Extinction rate of a population with splitting, coalescence and death by crowding

Each site of an infinite chain is empty (0) or holds a particle (1). Strings of adjacent sites change as follows:
1 → 0 at rate 1
010 → 101 at rate 0.5
11 → 10 and 11 → 01 at rate 1.5 each
111 → 101 at rate 1
Bound the gap α above the empty state: the supremum of the rates at which the mean particle number decays exponentially from every finite start.

Bounds are rounded outwards (lower ones down, upper ones up). Percentages come from the printed bounds.

Let [w] count the occurrences of a pattern w, with * for any site, and let a prime denote the expected rate of change. Empty sites can be eliminated, as in [10] = [1] − [11]. Then
[1]′ = −0.5[1] − 4[11] − 0.5[111]
[11]′ = −5[11] + [1*1] − 6[111] − 0.5[1*11] − 0.5[11*1] + [1111]
[1*1]′ = 0.5[1] − [11] − 3[1*1] − 1.5[111] + [1**1] − 1.5[1*11] − 1.5[11*1] − 3[1111] − 0.5[1**11] + 0.5[1*111] − 0.5[11**1] + 0.5[111*1]
[111]′ = −10[111] + 0.5[1*11] + 0.5[11*1] − 6[1111] − [11*11] + [11111]

Lower bounds. These equations need not close. It is enough to find a combination F, at least a multiple of the particle number, with F′ ≤ −γF in every finite configuration; then α ≥ γ.
- F = [1] has F′ = −0.5[1] − 4[11] − 0.5[111]. On the configurations 1, 11, 101, 111, 1001, 1011, 1101, 1111, −F′/F is 0.50, 2.50, 0.50, 3.33, 0.50, 1.83, 1.83, 3.75. In general −F′ − 0.5F = 4[11] + 0.5[111] ≥ 0, so α ≥ 0.5.
- F = 20[1] − 12[11] − 5[1*1] + 5[111] = 8[1] + 7[01] + 5[001] has F′ = −12.5[1] − 15[11] + 3[1*1] + 19.5[111] − 5[1**1] + 16[1*11] + 16[11*1] − 27[1111] + 2.5[1**11] − 2.5[1*111] + 2.5[11**1] − 5[11*11] − 2.5[111*1] + 5[11111]. On the configurations 1, 11, 101, 111, 1001, 1011, 1101, 1111, −F′/F is 0.63, 1.43, 0.63, 1.25, 0.75, 0.90, 0.90, 1.14. In general −F′ − 0.62F = 0.04[1] + 0.06[01] + 0.6[011] + 8.5[0011] + 0.1[0101] + 2.5[1001] + 10.9[1100] + 2.5[00011] + 2.5[01001] ≥ 0, so α ≥ 0.62.

Upper bounds. Ending the process once its particles span more than 3 sites only speeds the decay. The shapes 1, 11, 101, 111 then have the generator G = [[−1.5,0,0.5,0], [5,−5,0,0], [2,0,−3,0], [0,5,5,−10]]. The vector f = (5, 6, 5, 6) has −Gf = (5, 5, 5, 5) ≤ 1.00f, so α ≤ 1.00. Widths 2, 4, 6, 9, 12 with f optimized give 1.51, 0.774, 0.686, 0.6667, 0.66467 (the last in 3 s).

An F with F′ ≥ −γF likewise gives α ≤ γ. Linear programs over the patterns up to each length, verified in integers, give:
length | α ≥ | α ≤ | seconds
1 | 0.500 | 5.00 | 0.2
2 | 0.500 | 1.19 | 0.2
3 | 0.626 | 0.879 | 0.2
4 | 0.647 | 0.741 | 0.2
5 | 0.6609 | 0.694 | 0.3
6 | 0.66390 | 0.677 | 0.7
8 | 0.66443 | 0.6669 | 18

So 0.66443 ≤ α ≤ 0.66467, a width of 0.036% of the upper bound. Counts of single sites reach 75% of the upper bound.